Ground-state bootstrap of an anharmonic well in a magnetic field

A spinless particle of unit mass and charge moves in ℝ², with ħ = 1, in a uniform field B = 2 across the plane. H = ½(p − A)² + V, with A = ½B(−y, x) and
  V = (x² + y²) + 0.5(x² + y²)² − x²y² + 0.5(x² + y²)³.
Bound the ground energy E₀ on both sides.

Bounds, including those on V and trial energies, are rounded outwards (lower ones down, upper ones up). Widths and growth factors come from the printed numbers.

Expanded,
  H = 0.5p_x² + 0.5p_y² − xp_y + yp_x + 0.5x⁶ + 1.5x⁴y² + 1.5x²y⁴ + 0.5y⁶ + 0.5x⁴ + 0.5y⁴ + 1.5x² + 1.5y².
Means are averaged over the symmetries (x, y) → (−x, −y); y → −y with complex conjugation; (x, y) → (y, −x). The equations of motion are
  i[H, x] = p_x + y
  i[H, y] = p_y − x
  i[H, p_x] = p_y − 3x⁵ − 6x³y² − 3xy⁴ − 2x³ − 3x
  i[H, p_y] = −p_x − 3x⁴y − 6x²y³ − 3y⁵ − 2y³ − 3y
and stationarity gives
  O = xp_x: ⟨p_x²⟩ + ⟨xp_y⟩ + ⟨yp_x⟩ − 3⟨x⁶⟩ − 6⟨x⁴y²⟩ − 3⟨x²y⁴⟩ − 2⟨x⁴⟩ − 3⟨x²⟩ = 0
  O = yp_y: ⟨p_y²⟩ − ⟨xp_y⟩ − ⟨yp_x⟩ − 3⟨x⁴y²⟩ − 6⟨x²y⁴⟩ − 3⟨y⁶⟩ − 2⟨y⁴⟩ − 3⟨y²⟩ = 0
No operator lowers the ground energy, so ⟨O†[H, O]⟩ ≥ 0:
  O = x − iy: −⟨xp_y⟩ + ⟨yp_x⟩ + ⟨x²⟩ + ⟨y²⟩ + 1 ≥ 0
  O = p_x + ip_y: −⟨p_x²⟩ − ⟨p_y²⟩ + 3⟨x⁵p_y⟩ − 3⟨x⁴yp_x⟩ + 6⟨x³y²p_y⟩ − 6⟨x²y³p_x⟩ + 3⟨xy⁴p_y⟩ − 3⟨y⁵p_x⟩ + 2⟨x³p_y⟩ − 2⟨y³p_x⟩ + 3⟨xp_y⟩ − 3⟨yp_x⟩ + 9⟨x⁴⟩ + 18⟨x²y²⟩ + 9⟨y⁴⟩ + 3⟨x²⟩ + 3⟨y²⟩ + 3 ≥ 0
  O = p_x − ip_y: ⟨p_x²⟩ + ⟨p_y²⟩ − 3⟨x⁵p_y⟩ + 3⟨x⁴yp_x⟩ − 6⟨x³y²p_y⟩ + 6⟨x²y³p_x⟩ − 3⟨xy⁴p_y⟩ + 3⟨y⁵p_x⟩ − 2⟨x³p_y⟩ + 2⟨y³p_x⟩ − 3⟨xp_y⟩ + 3⟨yp_x⟩ + 9⟨x⁴⟩ + 18⟨x²y²⟩ + 9⟨y⁴⟩ + 3⟨x²⟩ + 3⟨y²⟩ + 3 ≥ 0
  O = p_x − ix: −⟨p_x²⟩ + ⟨xp_y⟩ − ⟨yp_x⟩ − 3⟨x⁶⟩ − 6⟨x⁴y²⟩ − 3⟨x²y⁴⟩ + 5.5⟨x⁴⟩ + 9⟨x²y²⟩ + 1.5⟨y⁴⟩ + 2 ≥ 0
  O = p_y − iy: −⟨p_y²⟩ + ⟨xp_y⟩ − ⟨yp_x⟩ − 3⟨x⁴y²⟩ − 6⟨x²y⁴⟩ − 3⟨y⁶⟩ + 1.5⟨x⁴⟩ + 9⟨x²y²⟩ + 5.5⟨y⁴⟩ + 2 ≥ 0
Products of x and p are Weyl-ordered.

The lowest Landau level and V ≥ −0.001, which a sum of squares proves, give E₀ ≥ 0.999. With mixed moments, H equals 2.088 + v†Gv, where the positive pivots of G's Gaussian elimination show that it is a sum of squares:
  v = (p_y, ip_x, iy³, ix²y, x³, iy, x), G = [0.5, −0.2029, −0.2836, −0.3057, 0, −1.007, −0.5; −0.2029, 0.5, 0, 0, 0.2283, 0.5, 1.081; −0.2836, 0, 0.5, 0.75, −0.063, 0.25, 0.0418; −0.3057, 0, 0.75, 1.5, −0.0679, 0, 0.0451; 0, 0.2283, −0.063, −0.0679, 0.5, 0.0501, 0.25; −1.007, 0.5, 0.25, 0, 0.0501, 2.3508, 1.199; −0.5, 1.081, 0.0418, 0.0451, 0.25, 1.199, 2.4906], pivots ≈ 0.50, 0.42, 0.31, 0.32, 0.38, 0.0040, 0.0035
So E₀ ≥ 2.088.

By themselves, squares O†O with O above weight 3 add nothing, since their leading terms can't cancel. They count in the rows that impose both ⟨O†O⟩ ≥ 0 and ⟨O†[H, O]⟩ ≥ 0. The weights are 1 for x and y and 3 for each momentum. The table has the least and greatest ⟨H⟩ that the constraints allow, for all O up to a weight, from exactly checked semidefinite duals. The width between them is relative to E₀ − min V ≈ 2.13.

constraints | free moments | lower | upper | width | seconds
squares only | 9 | 2.097 | none | — | 0.02
both, weight 3 | 11 | 2.097 | 2.36 | 0.12 | 0.05
both, weight 4 | 18 | 2.1248 | 2.1426 | 0.0084 | 0.1
both, weight 5 | 28 | 2.13407 | 2.13490 | 3.9×10⁻⁴ | 0.3
both, weight 6 | 37 | 2.1344575 | 2.134477 | 9.2×10⁻⁶ | 0.7
both, weight 7 | 52 | 2.13446470 | 2.13446472 | 9.4×10⁻⁹ | 2

A trial state with 46 oscillator states a mode gives E₀ ≤ 2.13446471. With constraints left out at weight 4, each bound's distance from the opposite end of the best interval, [2.13446470, 2.13446471], grows by the factor in brackets:

restriction | lower | upper
momenta appear in no product | 2.097 (×3.9) | 2.36 (×28)
no O above weight 3 mixes variables | 2.097 (×3.9) | 2.30 (×20)
⟨O†[H, O]⟩ ≥ 0 only to weight 3, stationarity kept | 2.097 (×3.9) | 2.1426 (×1.0)
⟨O†O⟩ only to weight 3 | 2.097 (×3.9) | 2.36 (×28)

With ⟨H⟩ at most the trial state's energy, the constraints bound other means, beside uncertified values.

mean of | certified at weight 4 | an optimum with squares only
L = xp_y − yp_x | [−0.004, 0.008] | 0.00029
x² + y² | [0.3912, 0.4006] | 0.40
(x² + y²)² | [0.293, 0.310] | 0.33

The trial states (x + iy)ᵐ exp(−(x² + y²)/4v) have energies
  m = 0: 0.25/v + 3v + 3v² + 24v³ ≤ 2.159 at v = 0.19
  m = 1: 0.5/v − 1 + 6v + 9v² + 96v³ ≤ 3.693 at v = 0.17
At B = 0, weight 4 and a trial state put the ground energy in [1.917, 1.930], so the diamagnetic shift is in [0.2044, 0.2175]. In other fields, at weight 4:

B | E₀ | ⟨xp_y − yp_x⟩
1 | [1.970, 1.989] | [−0.005, 0.007]
3 | [2.367, 2.385] | [−0.003, 0.012]
4 | [2.679, 2.695] | [−0.002, 0.014]